Zero-range trimers of two neutrons in a spin singlet and a ⁹Li core

Two neutrons in a spin singlet and a ⁹Li core are at rest in the continuum, with orbital angular momentum L = 0. Units are MeV and fm, with ħ²/2m = 20.74 and 2.3. The n–⁹Li and n–n pairs have zero-range s-wave forces, which act only while the third particle's wave number q is below Λ = 1.2. The scattering length is a₁ = −3, −10, −20, ∞, 50, 15 or 6 for the first, with a₂ = −18.7. Enclose the trimers' energies E = −B.

Bounds and ranges are rounded outwards (lower ends down, upper ends up), with λ and each entry of Schur's maximum rounded up. Percentage excesses come from the printed bounds.

Counting levels. Below the dimer threshold, the number of levels under −B equals the number of eigenvalues above 1 of the Skorniakov–Ter-Martirosian kernel K(q, q′) on 0 < q < Λ (Birman–Schwinger). With k = ħ²/2m, a pair ij and its spectator l have kinetic energy κp² + νq², where κ = kᵢ + kⱼ and ν = kₗ + kᵢkⱼ/κ, and d(q) is the pair's inverse scattering amplitude. Passing a particle k from a pair κ to a pair κ′ contributes w/(π sin φ) times the Legendre function Q₀(z) = artanh(1/z), where sin φ = k/√(κκ′) and w counts the exchanges:
n–⁹Li has κ = 23.04 and ν ≈ 22.81, so d₁(q) = √(0.9900q² + 0.04340B) − 1/a₁;
n–n has κ = 41.48 and ν = 12.67, so d₂(q) = √(0.3054q² + 0.02411B) − 1/a₂;
w = 1 and sin φ ≈ 0.09983 give K₁₁ ≈ 3.189 Q₀[(23.04q² + 23.04q′² + B)/(4.6qq′)]/√(d₁(q) d₁(q′));
w = √2 and sin φ ≈ 0.6709 give K₁₂ ≈ 0.6710 Q₀[(41.48q² + 23.04q′² + B)/(41.48qq′)]/√(d₁(q) d₂(q′)).
K is symmetric, and its other blocks vanish. These decimals are rounded, and everything is calculated from the unrounded κ, ν and sin φ.

Scale invariance. At B = 1/a = 0 and without the cut-off, each block multiplies q^(is − 1/2) by 2w sinh(φs)/[s sin 2φ cosh(πs/2)], with q measured in units of √κ. At s = 0 these form the matrix [1.0067, 2.0905; 2.0905, 0], whose top eigenvalue is at most λ = 2.654. It falls to 1 at s₀ ∈ [1.09511, 1.09512], so when every a is infinite there is an Efimov tower, with energy ratios tending to exp(2π/s₀) ≈ 310.3. Since Q₀ is positive and falls as B grows, Schur's test rules out levels below −B if d(q) ≥ λq√(ν/κ) for all q < Λ. Take a₁ = −20. The worst q is Λ, so B ≤ max of κ(λΛ√(ν/κ) + 1/a)² − νΛ², that is of 192 and 103.

Sharper tests. A trace of K² or K⁴ below 1 also excludes levels. For two-sided bounds, K is interpolated at n Gauss points on each of about 6 panels (more at shallower depths). Analyticity bounds the error in the Hilbert–Schmidt norm by a δ ∝ 3⁻ⁿ, and no eigenvalue moves by more. For the lowest level:
test | B ≥ | B ≤ | its excess over the best lower bound | time
Schur's test | – | 192 | 18267% | <0.01 s
tr K² < 1 | – | 2.22 | 112% | 0.07 s
tr K⁴ < 1 | – | 1.24 | 19% | 0.09 s
n = 7, δ ≈ 0.089 | 0.54 | 1.9 | 82% | 0.1 s
n = 10, δ ≈ 0.0033 | 1.02 | 1.07 | 2.4% | 0.1 s
n = 14, δ ≈ 4.1×10⁻⁵ | 1.0450 | 1.0457 | 0.035% | 0.1 s
n = 19, δ ≈ 1.7×10⁻⁷ | 1.045330 | 1.045337 | 0.00067% | 0.2 s
At that level K's largest eigenvalues in size are about 1.000, −0.612, 0.210, −0.136 and 0.047; all but the 1 are slack in the traces. The leading eigenvector is 62% n–⁹Li and 38% n–n. As the depth below threshold shrinks, the three highest eigenvalues rise (uncertified; the trace runs over all, unrounded):
depth | first | second | third | tr K²
100 | 0.0689 | 0.00056 | 6.7×10⁻⁶ | 0.006559
10 | 0.4655 | 0.0363 | 0.00347 | 0.2990
1 | 1.009 | 0.2150 | 0.0481 | 1.468
0.1 | 1.310 | 0.4388 | 0.1469 | 2.658
0.01 | 1.405 | 0.5681 | 0.2361 | 3.245
0.0001 | 1.425 | 0.6120 | 0.2861 | 3.445
1×10⁻⁶ | 1.425 | 0.6127 | 0.2876 | 3.451

The spectrum, with n = 19 (14 for the last column) and up to five levels. Depths are measured from the threshold.
a₁ | threshold B | depths of the levels | any other is shallower than
−3 | 0 | none found | 3×10⁻⁸
−10 | 0 | [0.7582, 0.7583] | 3×10⁻⁸
−20 | 0 | [1.045, 1.046] | 3×10⁻⁸
∞ | 0 | [1.377, 1.378]; [3.418×10⁻⁵, 3.420×10⁻⁵] | 3×10⁻⁸
50 | 0.009216 | [1.515, 1.516]; [0.001887, 0.001888] | 9×10⁻⁷
15 | 0.1024 | [1.794, 1.795] | 1×10⁻⁵
6 | 0.6400 | [2.215, 2.216] | 6×10⁻⁵
At a₁ = −10 and −20 the trimer is Borromean, as no pair binds.